Anisotropic two-photon Rabi model: lowest level of a sector

A doublet (σz = ±1, σ₊ = σ₋† = |↑⟩⟨↓|) couples to an untruncated oscillator a. In units of a's quantum,
H = a†a + 1.5σz + 0.4(a²σ₊ + a†²σ₋) + 0.2(a†²σ₊ + a²σ₋).
Enclose the lowest energy E among the states that H connects to |0,↓⟩ (no quanta).

Bounds are rounded outwards (lower ones down, upper ones up). Gaps, misses and percentage errors come from the printed numbers.

a²σ₊ annihilates |0,↓⟩, and a†²σ₊ and a†²σ₋ alternately generate |0,↓⟩, |2,↑⟩, |4,↓⟩, |6,↑⟩, |8,↓⟩, …. In this chain d(n) = ⟨n|H|n⟩ and β(n) = ⟨n−1|H|n⟩², counting sites from 0.
|4j,↓⟩: d(2j) = 4j − 1.5, β(2j) = 0.16(4j)(4j−1).
|4j+2,↑⟩: d(2j+1) = (4j+2) + 1.5 = 4j + 3.5, β(2j+1) = 0.04(4j+2)(4j+1).
Thus d = −1.5, 3.5, 2.5, 7.5, 6.5, 11.5, 10.5, 15.5, … and β = 0, 0.08, 1.92, 1.2, 8.96, 3.6, 21.12, 7.28, ….

For any weight q > 0, a link can lower the energy by at most qψ(n)² + (β/q)ψ(n−1)², by a completed square. So H ≥ diag R, with R(n) = d(n) − q(n) − β(n+1)/q(n+1) and q(0) = 0. The weights q(2j) = 0.8(4j) and q(2j+1) = 0.8(4j+2) give
R(2j) = 4j − 1.5 − 0.8(4j) − 0.05(4j+1) = 0.6j − 1.55,
R(2j+1) = 4j + 3.5 − 0.8(4j+2) − 0.2(4j+3) = 1.3.
So R = −1.55, 1.3, −0.95, 1.3, −0.35, … and E ≥ R(0) = −1.55.

Now keep sites 0 to 3 exact. For the tail, q(2j) = 0.64(4j) and q(2j+1) = 0.64(4j+2) give
R(2j) = 4j − 1.5 − 0.64(4j) − 0.0625(4j+1) = 1.19j − 1.5625,
R(2j+1) = 4j + 3.5 − 0.64(4j+2) − 0.25(4j+3) = 0.44j + 1.47.
Beyond site 3, R(n) ≥ R(4) = 0.8175 ≥ x = −1.5179, so there the pivots of H − x, eliminated inwards by p(n) = d(n) − x − β(n+1)/p(n+1), are at least q(n). From q(4) = 5.12, rounding down:
p(3): 9.0179 − 8.96/5.12 → 7.2679
p(2): 4.0179 − 1.2/7.2679 → 3.8527
p(1): 5.0179 − 1.92/3.8527 → 4.5195
p(0): 0.0179 − 0.08/4.5195 → 0.0001
All are positive, so E ≥ −1.5179. The state ψ = (50, −3, 1) has Σψ² = 2510 and Σdψ² = −3750 + 31.5 + 2.5 = −3716, and the links subtract 2(150√0.08 + 3√1.92) ≥ 93.16, so ⟨H⟩ ≤ (−3716 − 93.16)/2510 ≤ −1.5175.

The coupling lowers the level by S = d(0) − E ≈ 0.0177. Each row is a separate certificate, whose pivots keep more digits than the worked ones.
last site kept | lower (pivots) | upper (chain cut there) | gap/S | time
1 | −1.5188 | −1.5159 | 0.16 | 3 ms
2 | −1.51778 | −1.51762 | 0.0090 | 3 ms
3 | −1.517702 | −1.517685 | 9.6e-4 | 3 ms
4 | −1.51769590 | −1.51769507 | 4.7e-5 | 3 ms
5 | −1.51769558 | −1.51769546 | 6.8e-6 | 3 ms
6 | −1.5176955300 | −1.5176955245 | 3.1e-7 | 3 ms

The bound −1.55 misses by 183% of S, of which 35% is ⟨R⟩ − R(0) and 65% the dropped squares. Uncertified, ⟨a†a⟩ ≈ 0.00987 and ⟨σz⟩ ≈ −0.992.

Second-order perturbation theory about site 0 gives −1.5 − 0.08/5 ≈ −1.51600, which is too high by 9.6% of S. Fourth order adds (0.08/5²)(0.08/5 − 1.92/4) ≈ −0.00148, and the sum, −1.51748, is too high by 1.2% of S. Without the odd links (rotating-wave approximation) the lowest level is the unpaired |0,↓⟩, at −1.5, which is too high by 100% of S.

With the couplings scaled by λ, new round weights, and the miss and S taken from each row's upper bound:
λ | bound from the least R | E | its miss/S
0.25 | −1.50313 | [−1.50101, −1.50100] | 213%
0.5 | −1.51250 | [−1.50410, −1.50409] | 206%
1.5 | −1.6800 | [−1.5468, −1.5467] | 285%